Raising a lower bound a few operators at a time: 5 electrons in 4 orbitals of BeAs at 2.20 Å

BeAs, with its nuclei 2.20 Å apart along z. We keep 5 electrons in 4 localized ROHF/def2-TZVP orbitals of the doublet, and freeze the other 32. Filled in the mean field: 1 = s(As), 2 = πx(Be–As). Half filled: 3 = py(As). Empty: 4 = πx*(Be–As).

Let a_p and b_p remove an up and a down electron from orbital p, and E_pq = a_p†a_q + b_p†b_q. Then H = Σ h_pq E_pq + ½ Σ (pq|rs) (E_pq E_rs − δ_qr E_ps) is defined by these rounded integrals, with h_pq = h_qp and (pq|rs) = (qp|rs) = (rs|pq). Any others are set to zero. That can drop small repulsion integrals, apart from their mean field, which we add to h. With that and the rounding, this H is only a model of the active space. Energies are in millihartree.
h11 = −2016, h22 = −1524, h33 = −1567, h44 = −1041, h24 = 204
(11|11) = 447, (11|22) = 344, (11|33) = 361, (11|44) = 234, (22|22) = 332, (22|33) = 307, (22|44) = 256, (33|33) = 356, (33|44) = 236, (44|44) = 328
(12|12) = 59, (13|13) = 66, (14|14) = 22, (23|23) = 17, (24|24) = 52, (34|34) = 5
(11|24) = −77, (22|24) = −44, (33|24) = −42, (44|24) = 37
(12|14) = −34, (23|34) = −6

E₀ is the lowest energy of this finite-basis H for 5 electrons with total spin 1/2. ⟨H⟩ is linear in the moments γ_pq = ⟨E_pq⟩ and Γ(pq|rs) = ⟨E_pq E_rs⟩ − δ_qr γ_ps, the spin-free one- and two-electron reduced density matrices (RDMs). As H is real, we can take the state to be real, with γ_pq = γ_qp and Γ(pq|rs) = Γ(rs|pq) = Γ(qp|sr). Minimizing ⟨H⟩ over all values of the moments that meet a chosen set of necessary conditions is a semidefinite program, and gives a lower bound (the variational 2-RDM method, or bootstrap).

Our operators are the excitations E_pq, the triplet excitations M_pq = √6 b_p†a_q, the singlet pairs S_pq = b_q a_p + b_p a_q, the triplet pairs T_pq = √6 a_q a_p, the hole pairs S† and T†, and c_p = √2 a_p and c†. The square roots only clear fractions. Averaging a state over all directions of its spin leaves γ and Γ unchanged, so we always do so, for trial states too. Then γ and Γ determine the averages of our operators' products. Normal ordering gives
⟨E_pq†E_rs⟩ = δ_pr γ_qs + Γ(qp|rs)
⟨M_pq†M_rs⟩ = 3δ_pr γ_qs − Γ(qp|rs) − 2Γ(qs|rp)
⟨S_pq†S_rs⟩ = Γ(pr|qs) + Γ(ps|qr)
⟨T_pq†T_rs⟩ = Γ(pr|qs) − Γ(ps|qr)
For holes, add 2δ_pq w_rs + 2δ_rs w_pq − δ_ps w_rq − δ_rq w_ps to each Γ(pq|rs), where w = δ − γ.

The N-representability conditions that we impose are:
- Sum rules, two for the number of electrons and one for the total spin: R = Σ γ_pp − 5, R_pq = Σ_r Γ(pq|rr) − 4γ_pq and V = Σ Γ(pq|qp) + 4 are zero.
- Box bounds: 0 ≤ γ_pp ≤ 2, 0 ≤ Γ(pp|qq) ≤ 4, and any other γ is within ±1 and Γ within ±2.
- ⟨A†A⟩ ≥ 0 for each single operator A above.
- The square O†O has ⟨O†O⟩ ≥ 0 for every real combination O of the operators in a chosen basis, so that their moment matrix ⟨A†B⟩ is positive semidefinite. It has a block for each type of operator, and the constant 1 counts as type E. Complete blocks give the P (S, T), Q (S†, T†) and G (E, M) conditions.

This H is small enough to diagonalize, so we do that first. To make a trial state, we take the main kets of the exact lowest state, and optimize and round their amplitudes. This trial state, which we don't normalize, gives an upper bound. In its kets, pq creates the singlet pair a_p†b_q† + a_q†b_p†, pp creates a_p†b_p†, and a lone p creates a_p†.
ψ = 200|11 22 3⟩ − 25|11 44 3⟩ − 11|11 34 2⟩ + 4|11 24 3⟩ − 3|22 44 3⟩
Its energy is U ≈ −5364.209, and its correlation energy, counted from its first ket, is 7.2. The orbitals hold 2.00, 1.96, 1.00 and 0.04 electrons. By the gap we mean U minus the lower bound, and by a gain or loss a rise or fall of the lower bound. We also solve with complete blocks beforehand, and use that bound and E₀ to judge our progress and decide when to stop.

We start with an empty basis. The bound is then −6639.

At each step we look for single operators or small groups that would rule out the current minimizer, and shortlist them, mainly by cheap estimates that use ψ. We try each candidate by solving again, and keep the one that raises the bound most per operator. Those that we show or work through are picked afterwards: the winner, and a sample that favours large gains and violations. Choices are made before rounding, and ties or very near ties are broken arbitrarily. Gains, losses and computed bounds follow from the rounded gaps, so a very small gain or loss shows as zero. Moments, matrix entries, weights and other diagnostics are each rounded from unrounded values, so they can disagree in the last digits, or show as zero when small. Numbers are computed in floating point unless they are called proved. Proved bounds are rounded outwards, and the windows between them come from the printed numbers, as do percentages. By the minimizer we mean the optimal moments, taken near their analytic centre if they aren't unique.

The dual solution is a certificate: it writes ⟨H⟩ as the bound plus nonnegative terms, such as weighted squares. A term's slack is its value in ψ, so the slacks add up to the gap and show where the bound, or ψ, falls short. In a tight certificate, an operator's square can therefore have a large weight only if the operator nearly annihilates ψ. A certificate's split into squares isn't unique, so squares that we quote in different places can come from different splits. In tables, O combines the new operators, and perhaps some already in the basis, so that its square has a negative average at the minimizer.

Step 1. The gap is 1275. We try 22 candidates, and show 8.
Terms with most slack, taking at most one from each block: 171(2 + Γ(24|44)) has 339; 68(2 − Γ(12|41)) has 142.
The off-diagonal moments that lower the minimizer's energy most, relative to ψ, are γ24 = −1 (0.08 in ψ; coefficient 408 in ⟨H⟩, counting every term with this moment), Γ(11|24) = 2 (0.16 in ψ; coefficient −154 in ⟨H⟩) and Γ(24|44) = −2 (−0.01 in ψ; coefficient 74 in ⟨H⟩).
add | O | ⟨O†O⟩ | in ψ | gain
E24, E42, E44 | E44 + 0.9 E24 + 0.8 E42 | −10 | 1.1 | 461
E24, E44 | E24 + E44 | −4.0 | 0.09 | 292
E42, E44 | E44 + 0.7 E42 | −3.2 | 1.1 | 195
M11, M24 | M11 + M24 | −12 | 0.1 | 204
M11, M24, M44 | M24 + 0.7 M11 − 0.7 M44 | −17 | 0.1 | 536
M12, M14 | M12 + M14 | −18 | <0.1 | 253
M24, M44 | M24 − M44 | −12 | 0.1 | 332
S24, S44 | S24 + S44 | −8.0 | 0.02 | 352
We keep M11, M24 and M44. Since M24 puts an electron into the nearly full πx(Be–As), it nearly annihilates ψ, and its square averages to only 0.10 there. The new certificate has M24 in the square of M24 − 0.82 M44 + 0.47 M11, with weight 36, and its cross terms with M24 supply all of the coefficient −68 of Γ(12|41) in ⟨H⟩.

Step 2. The gap is 739. We try 22 candidates, and show 9.
(a) The minimizer has Γ(13|13) = −2 (0.00 in ψ; coefficient 66 in ⟨H⟩), Γ(34|34) = −2 (0.00 in ψ; coefficient 5 in ⟨H⟩), Γ(14|14) = −2 (−0.03 in ψ; coefficient 22 in ⟨H⟩), γ11 = 2, γ33 = 1, γ44 = 1, Γ(11|11) = 2, Γ(33|33) = 0 and Γ(44|44) = 0. For O = S11† + S33† + S44†,
⟨O†O⟩ = [4 − 4γ11 + 2Γ(11|11)] + [4 − 4γ33 + 2Γ(33|33)] + [4 − 4γ44 + 2Γ(44|44)] + 4Γ(13|13) + 4Γ(14|14) + 4Γ(34|34) = 0.00 + 0.00 + 0.00 − 8.00 − 8.00 − 8.00 = −24.00, against 3.8 in ψ.
Adding S11†, S33† and S44† would constrain Γ(13|13), Γ(14|14) and Γ(34|34), whose box-bound terms have slack 132 + 43 + 10 = 185. They gain 186.
(b) The minimizer has Γ(12|12) = −2 (0.00 in ψ; coefficient 59 in ⟨H⟩) and Γ(13|13) = −2 (0.00 in ψ; coefficient 66 in ⟨H⟩). For A = S11†, B = S22†, C = S33† and D = S44†,
⟨A†A⟩ = 4 − 4γ11 + 2Γ(11|11) = 0
⟨A†B⟩ = 2Γ(12|12) = −4, ⟨B†B⟩ = 4 − 4γ22 + 2Γ(22|22) = 0
⟨A†C⟩ = 2Γ(13|13) = −4, ⟨B†C⟩ = 2Γ(23|23) = −4, ⟨C†C⟩ = 4 − 4γ33 + 2Γ(33|33) = 0
⟨A†D⟩ = 2Γ(14|14) = −4, ⟨B†D⟩ = 2Γ(24|24) = −4, ⟨C†D⟩ = 2Γ(34|34) = −4, ⟨D†D⟩ = 4 − 4γ44 + 2Γ(44|44) = 0
So O = A + B + C + D has ⟨O†O⟩ = −48, against 2.9 in ψ.
Adding S11†, S22†, S33† and S44† would constrain Γ(13|13), Γ(12|12), Γ(24|24), Γ(14|14) and 2 more, whose box-bound terms have slack 132 + 118 + 91 + 43 + 44 = 428. They gain 410.
Gains from other candidates: E14 and E21 → 127; M23, M32, M34 and M43 → 75; M23, M34 and M43 → 42; M42 → 95; S11, S22, S33 and S44 → 302; S11 and S24 → 119; S11†, S24† and S33† → 292.
We keep S11†, S22†, S33† and S44†. The new certificate has S44† in the square of S44† + 0.99 S22† + 0.42 S11† + 0.1 S33†, with weight 13, and its cross terms with S44† supply all of the coefficient 52 of Γ(24|24) in ⟨H⟩.

Step 3. The gap is 329. We try 22 candidates, and show 7.
Slack in each block or other part of the certificate, leaving out any that rounds to zero: box bounds 285, single operators 3, M 2, S† 39.
(a) The minimizer has Γ(23|43) = 2 (0.00 in ψ; coefficient −12 in ⟨H⟩), Γ(23|34) = 2 (0.05 in ψ; coefficient −12 in ⟨H⟩), γ22 = 0.97, γ24 = −0.63, γ33 = 1.51, γ44 = 0.53, Γ(23|23) = −0.14, Γ(23|32) = −0.47 and Γ(34|43) = −0.51. For O = E34 − 0.7 E23 − 0.6 E32,
⟨O†O⟩ = [γ44 + Γ(34|43)] + 0.49[γ33 + Γ(23|32)] + 0.36[γ22 + Γ(23|32)] − 1.4Γ(23|43) − 1.2[γ24 + Γ(23|34)] + 0.84Γ(23|23) = 0.02 + 0.51 + 0.18 − 2.80 − 1.64 − 0.12 = −3.85, against 0.23 in ψ.
Adding E23, E32 and E34 would constrain Γ(23|43) and Γ(23|34), whose box-bound terms have slack 24 + 23 = 47. They gain 35.
(b) The minimizer has Γ(12|14) = 2 (0.00 in ψ; coefficient −68 in ⟨H⟩), γ11 = 2.00, Γ(11|11) = 2.00, Γ(22|44) = 0.02 and Γ(24|42) = −0.02. For O = S11† − 0.9 S24†,
⟨O†O⟩ = [4 − 4γ11 + 2Γ(11|11)] + 0.81[2 − γ22 − γ44 + Γ(22|44) + Γ(24|42)] − 3.6Γ(12|14) = 0.00 + 0.41 − 7.20 = −6.79, against less than 0.01 in ψ.
Adding S24† would constrain Γ(12|14), Γ(22|24) and Γ(23|43), whose box-bound terms have slack 136 + 29 + 24 = 189. It gains 192.
Gains from other candidates: E14 and E21 → 122; E23, E34 and E43 → 31; M14 and M21 → 130; M22 → 25; S11 and S24 → 121.
We keep S24†, which puts a singlet pair into πx(Be–As) and πx*(Be–As). Since S24† puts an electron into the nearly full πx(Be–As), it nearly annihilates ψ, and its square averages to only 0.0088 there. The new certificate has S24† in the square of S11† − 0.47 S44† − 0.47 S24† − 0.43 S22† + …, with weight 37, and its cross terms with S24† supply all of the coefficient −68 of Γ(12|14) in ⟨H⟩.

Step 4. The gap is 137.0. We try 22 candidates, and show 6.
Slack by part: box bounds 99, single operators 4, M 2, S† 32.
Terms with most slack: 33(2 + Γ(24|33)) has 69; the square of S22† + 0.94 S44† + 0.65 S24† + 0.17 S11† + … with weight 14 has 32.
The minimizer has Γ(24|44) = −0.39 (−0.01 in ψ; coefficient 74 in ⟨H⟩), Γ(22|44) = 0.01, Γ(24|42) = −0.01 and Γ(44|44) = 0. For O = S24 + S44,
⟨O†O⟩ = [Γ(22|44) + Γ(24|42)] + 2Γ(44|44) + 4Γ(24|44) = 0.00 + 0.00 − 1.56 = −1.56, against 0.02 in ψ.
Adding S24 and S44 gains 33.4.
Other candidates:
add | O | ⟨O†O⟩ | in ψ | gain
E11, E24, E33 | E24 + 0.8 E33 − 0.6 E11 | −5.0 | 0.13 | 40.5
E12, E14 | E12 + E14 | −2.1 | <0.01 | 74.2
S12†, S14† | S12† − S14† | −2.1 | 0 | 75.1
M12, M14 | M12 + M14 | −6.4 | <0.01 | 75.1
T12†, T14† | T12† − T14† | −6.4 | 0 | 75.1
We keep S12† and S14†.

Step 5. The gap is 61.9. We try 22 candidates, and show 10.
(a) The minimizer has Γ(23|34) = 2 (0.05 in ψ; coefficient −12 in ⟨H⟩), γ33 = 1.41, γ44 = 0.41, Γ(22|44) = 0.00, Γ(24|33) = 0.08, Γ(24|42) = 0.00 and Γ(33|33) = 0.82. For O = M24 + 0.9 M33,
⟨O†O⟩ = [3γ44 − 2Γ(22|44) − Γ(24|42)] + 0.81[3γ33 − 3Γ(33|33)] − 1.8[2Γ(23|34) + Γ(24|33)] = 1.23 + 1.43 − 7.34 = −4.68, against 2.2 in ψ.
Adding M33 would constrain Γ(23|34), whose box-bound term has slack 23. It gains 23.8.
(b) The minimizer has Γ(23|34) = 2 (0.05 in ψ; coefficient −12 in ⟨H⟩) and γ33 = 1.41 (1.00 in ψ). For A = T23† and B = T34†,
⟨A†A⟩ = 6 − 3γ22 − 3γ33 + Γ(22|33) − Γ(23|32) = 0
⟨A†B⟩ = 3γ24 + Γ(23|34) − Γ(24|33) = 2.15, ⟨B†B⟩ = 6 − 3γ33 − 3γ44 + Γ(33|44) − Γ(34|43) = 1.76
So O = A − 0.7B has ⟨O†O⟩ = −2.1, against 1.2 in ψ.
Adding T23† and T34† would constrain Γ(23|34), whose box-bound term has slack 23. They gain 3.1.
(c) The minimizer has Γ(23|32) = −0.59 and Γ(34|43) = −0.41. For O = E23 − E43,
⟨O†O⟩ = [γ33 + Γ(23|32)] + [γ33 + Γ(34|43)] − 2Γ(23|34) = 0.82 + 1.00 − 4.00 = −2.18, against 0.91 in ψ.
Adding E23 and E43 would constrain Γ(23|34), whose box-bound term has slack 23. They gain 8.6.
Gains from other candidates: E24 and E42 → 14.2; E32 and E34 → 14.2; M22 → 2.1; M42 → 17.6; S22 and S44 → 35.3; S23 and S34 → 18.8; S23† and S34† → 23.3.
We keep M33, which flips the spin in py(As). The new certificate has M33 in the square of M24 − 0.98 M44 − 0.15 M11 + 0.11 M33, with weight 26, and its cross terms with M33 supply all of the coefficient −12 of Γ(23|34) in ⟨H⟩.

If a square averages to −v at the minimizer, forcing it up to zero should raise the bound by about kv²/2, where k is its stiffness. A new operator often gains more than that, since it allows other squares too. One extra solve gives the stiffness of every square: 1/k = gᵀ(∇²Φ)⁻¹g, where g is the gradient of that average with respect to the independent moments, and Φ = −μ Σ log det is the interior-point solver's barrier, summed over the blocks and scalar inequalities, at the central path's point with μ = gap/200. These estimates can be a poor guide, so we leave them out at steps where box bounds account for much of the gap.

Step 6. The gap is 38.1. We try 22 candidates, and show 10.
Slack by part: box bounds 1.9, single operators 3.3, M 1.6, S† 31.3.
Terms with most slack: the square of S22† + 0.87 S44† + 0.13 S11† + 0.06 S33† + … with weight 15 has 31.
(a) The minimizer has Γ(24|24) = −0.98 (−0.24 in ψ; coefficient 52 in ⟨H⟩), Γ(22|22) = 1.15 (1.95 in ψ) and Γ(44|44) = 0. For O = S44 + 0.6 S22,
⟨O†O⟩ = 2Γ(44|44) + 0.72Γ(22|22) + 2.4Γ(24|24) = 0.00 + 0.83 − 2.35 = −1.52, against 0.88 in ψ.
Adding S22 and S44 would give the enlarged matrix the lowest eigenvalue −1.1, whose eigenvector's square has stiffness 37, which suggests a gain of 22. They gain 27.6.
(b) The minimizer has Γ(33|44) = 0.86 (0.04 in ψ), Γ(24|44) = −0.44 (−0.01 in ψ; coefficient 74 in ⟨H⟩), γ33 = 1.41, γ44 = 0.44, Γ(24|33) = 0.06, Γ(24|42) = −0.02 and Γ(33|33) = 0.83. For O = E44 + 0.7 E24 − 0.4 E33,
⟨O†O⟩ = [γ44 + Γ(44|44)] + 0.49[γ44 + Γ(24|42)] + 0.16[γ33 + Γ(33|33)] + 1.4Γ(24|44) − 0.8Γ(33|44) − 0.56Γ(24|33) = 0.44 + 0.21 + 0.36 − 0.62 − 0.69 − 0.03 = −0.33, against 0.16 in ψ.
Adding E24, E33 and E44 would give eigenvalue −0.20 and stiffness 430, so we expect 8.6. They gain 8.3.
(c) The minimizer has γ22 = 1.15 (1.96 in ψ) and Γ(22|44) = 0.02. For O = M24 − 0.7 M42,
⟨O†O⟩ = [3γ44 − 2Γ(22|44) − Γ(24|42)] + 0.49[3γ22 − 2Γ(22|44) − Γ(24|42)] + 4.2Γ(24|24) = 1.30 + 1.68 − 4.12 = −1.14, against 1.9 in ψ.
Adding M42 would give eigenvalue −0.79 and stiffness 22, so we expect 6.9. It gains 17.4.
Gains from other candidates: E11, E24 and E44 → 1.5; E22, E24 and E42 → 12.6; E24 and E42 → 11.5; M22 → 1.5; S22 and S24 → 0.7; S22, S24 and S44 → 35.5; S24 and S44 → 25.9.
We keep M42, which moves an electron from πx(Be–As) to πx*(Be–As) and flips its spin. To see why M24 and M42 go together, note that M24|11 44 3⟩ = −M42|11 22 3⟩. These kets have amplitudes −25 and 200 in ψ, so they cancel in M24 − 0.12 M42. Its square averages to 0.0091 in ψ, against 0.10 for M24 alone. The new certificate has M42 in the square of M24 − 0.55 M44 − 0.2 M42 + 0.19 M11 + …, with weight 40, and its cross terms with M42 supply 48 of the coefficient 52 of Γ(24|24) in ⟨H⟩.

Step 7. The gap is 20.69. We try 20 candidates, and show 8.
Slack by part: box bounds 1.2, single operators 2.8, M 3.9, S† 12.8.
Terms with most slack: the square of S24† + 0.6 S44† + 0.23 S11† + 0.1 S33† + … with weight 11 has 13; the square of M24 − 0.51 M44 + 0.48 M11 − 0.22 M42 + … with weight 30 has 3.6.
(a) The minimizer has Γ(24|44) = −0.43 (−0.01 in ψ; coefficient 74 in ⟨H⟩), Γ(22|44) = 0.38, Γ(24|42) = −0.38 and Γ(44|44) = 0. For O = S24 + S44,
⟨O†O⟩ = [Γ(22|44) + Γ(24|42)] + 2Γ(44|44) + 4Γ(24|44) = 0.00 + 0.00 − 1.72 = −1.72, against 0.02 in ψ.
Adding S24 and S44 would give eigenvalue −0.86 and stiffness 27, so we expect 10. They gain 19.44.
(b) The minimizer has Γ(24|44) = −0.429 (−0.01 in ψ; coefficient 74 in ⟨H⟩), Γ(22|24) = 0.41 (0.09 in ψ; coefficient −88 in ⟨H⟩), γ22 = 0.88, γ24 = 0.13, γ44 = 0.497 and Γ(22|22) = 0.01. For O = M24 − 0.8 M44 + 0.4 M22,
⟨O†O⟩ = [3γ44 − 2Γ(22|44) − Γ(24|42)] + 0.64[3γ44 − 3Γ(44|44)] + 0.16[3γ22 − 3Γ(22|22)] + 4.8Γ(24|44) + 0.8[3γ24 − 3Γ(22|24)] + 0.64[Γ(22|44) + 2Γ(24|42)] = 1.11 + 0.95 + 0.42 − 2.06 − 0.67 − 0.24 = −0.49, against 0.044 in ψ.
Adding M22 would give eigenvalue −0.39 and stiffness 9.0, so we expect 0.68. It gains 4.38.
Gains from other candidates: E22 and E24 → 0.21; E22, E24 and E42 → 2.85; E24 and E42 → 1.93; E24 and E44 → 1.97; S22 and S44 → 12.01; T23† and T34† → 0.27.
We keep S24 and S44. The new certificate has S44 in the square of S24 + 0.48 S44, with weight 82.

Step 8. The gap is 1.252. We try 12 candidates, and show 5.
Slack by part: box bounds 0.08, single operators 0.72, M 0.15, S 0.17, S† 0.13.
Terms with most slack: the square of M34 with weight 8.2 has 0.39; the square of M24 − 0.14 M42 − 0.1 M11 + 0.06 M33 + … with weight 58 has 0.15; the square of S24 + 0.58 S44 with weight 43 has 0.13.
(a) The minimizer has Γ(44|44) = 0 (0.031 in ψ), Γ(22|22) = 1.92 and Γ(24|24) = −0.28. For O = S44 + 0.1 S22,
⟨O†O⟩ = 2Γ(44|44) + 0.02Γ(22|22) + 0.4Γ(24|24) = 0.000 + 0.038 − 0.112 = −0.074, against 0.0033 in ψ.
Adding S22 would give eigenvalue −0.079 and stiffness 420, so we expect 1.3, except that a gain can't exceed the gap. It gains 0.788.
(b) The minimizer has Γ(34|34) = −0.046 (0.00 in ψ; coefficient 5 in ⟨H⟩) and Γ(33|33) = 0.08. For O = S44 + 0.5 S33,
⟨O†O⟩ = 2Γ(44|44) + 0.5Γ(33|33) + 2Γ(34|34) = 0.000 + 0.040 − 0.092 = −0.052, against 0.062 in ψ.
Adding S33 would give eigenvalue −0.043 and stiffness 12, so we expect 0.011. It gains 0.045. The new minimizer satisfies this square mainly by moving Γ(34|34) from −0.046 to 0.003.
(c) The minimizer has γ24 = 0.003 (0.08 in ψ; coefficient 408 in ⟨H⟩), γ22 = 1.917 (1.96 in ψ), γ44 = 0.045, Γ(22|22) = 1.917, Γ(22|24) = 0.032, Γ(22|44) = 0.00 and Γ(24|42) = 0.00. For O = M22 + 0.5 M24,
⟨O†O⟩ = [3γ22 − 3Γ(22|22)] + 0.25[3γ44 − 2Γ(22|44) − Γ(24|42)] + [3γ24 − 3Γ(22|24)] = 0.000 + 0.034 − 0.087 = −0.053, against 0.017 in ψ.
Adding M22 would give eigenvalue −0.073 and stiffness 65, so we expect 0.17. It gains 0.101.
Gains from other candidates: E32 and E34 → 0.006; S23† and S34† → 0.027.
We keep S22, which takes a singlet pair from πx(Be–As). Note that S44|11 44 3⟩ = S22|11 22 3⟩. These kets have amplitudes −25 and 200 in ψ, so they cancel in S44 + 0.12 S22. Its square averages to 0.0010 in ψ, against 0.062 for S44 alone. The new certificate has S22 in the square of S44 + 0.32 S24 + 0.11 S22, with weight 15.

With 15 operators added, the bound is −5364.673 and the gap is 0.464. We stop here, because little is left to gain in this way.

To judge what completing one block would gain, we can add up kv²/2 over the negative eigenvectors that it would have at the last minimizer:
block | lowest eigenvalue | Σ kv²/2 | gain
E | −0.00031 | 0.012 | 0.014
M | −0.016 | 0.047 | 0.058
S | −0.089 | 0.045 | 0.093
S† | −0.0037 | 0.045 | 0.036
T | 0.0004 | 0 | 0.000
T† | −0.00072 | 0.002 | 0.004
Completing every block, which gives all of P, Q and G, would leave a gap of 0.280. Adding the T1 and T2 conditions as well, ⟨O†O + OO†⟩ ≥ 0 for every cubic O, would leave 0.004.

To see which of the first 7 choices still matter, we take each out of the final basis in turn:
operators | gain when added | loss if removed now
M11, M24, M44 | 536 | 28.71
S11†, S22†, S33†, S44† | 410 | 498
S24† | 192 | 160.2
S12†, S14† | 75.1 | 83.1
M33 | 23.8 | 23.93
M42 | 17.4 | 2.152
S24, S44 | 19.44 | 20.23

For a proof in whole numbers, we take the conditions that we chose, and leave out operators or split blocks wherever that loses little. We then search for whole numbers near their sum-of-squares certificate for 100⟨H⟩, by lattice reduction and simulated annealing, having found nothing good enough for 20⟨H⟩ or 40⟨H⟩. Each Gram matrix Z below is given by its lower triangle. It is positive semidefinite, since in Gaussian elimination every pivot is positive, and so Σ Z_AB ⟨A†B⟩ ≥ 0.

M11: 9397
M24: −400 5475
M44: 536 182 95
M42: 0 −696 −28 89
M33: −16 344 15 −44 22
Pivots: 9397, 5458, 57, 0.18, 0.14

S24: 9664
S44: 4086 3043
S22: 37 189 23
Pivots: 9664, 1315, 0.01

S11†: 19925
S33†: 1650 2072
S24†: −1700 −300 540
S22†: 1475 425 −287 275
S44†: 550 125 −55 67 21
Pivots: 19925, 1935, 382, 70, 0.02

S12†: 6549
S14†: −4200 3784
Pivots: 6549, 1090

Single squares, with |O|² = O†O: 161|M22|² + 1140|S23†|² + 9140|S13†|² + 3164|T13†|² + 1233|T12†|²
Sum rules: −75294 R + 10411 R11 + 16207 R22 − 7800 R24 + 13353 R33 + 10277 R44 + 280 V
Subtract the averages of all these from 100⟨H⟩. For example, these coefficients of 100⟨H⟩ split as follows:
γ24: 40800 = −168 (M) + 9768 (S†) + 31200 (sum rules)
Γ(11|24): −15400 = 800 (M) − 8400 (S†) − 7800 (sum rules)
Γ(12|21): 5900 = −1233 (single squares) + 6549 (S†) + 560 (sum rules) + 24 (remainder)
Γ(12|41): −6800 = 1600 (M) − 8400 (S†)
Γ(13|31): 6600 = 5976 (single squares) + 64 (M) + 560 (sum rules)
Γ(14|41): 2200 = −2144 (M) + 3784 (S†) + 560 (sum rules)
Γ(22|24): −8800 = 148 (S) − 1148 (S†) − 7800 (sum rules)
Γ(23|32): 1700 = 1140 (single squares) + 560 (sum rules)
Γ(24|24): 5200 = 4176 (M) + 756 (S) + 268 (S†)
Γ(24|33): −8400 = −600 (M) − 7800 (sum rules)
The remainder is −535450 − 489γ11 + 24Γ(12|21) + 40Γ(22|44) + 89Γ(33|33), which by the box bounds is at least −536476.
So E₀ ≥ −536476/100. The computed bound was −5364.673, so this shorter proof gives up 0.087.

With the trial state, we have proved −5364.760 ≤ E₀ ≤ −5364.209, a window of 0.551, or 7.7% of ψ's correlation energy. Our earlier diagonalization gave E₀ ≈ −5364.212, so the lower bound is off by 0.548 and the upper by 0.003.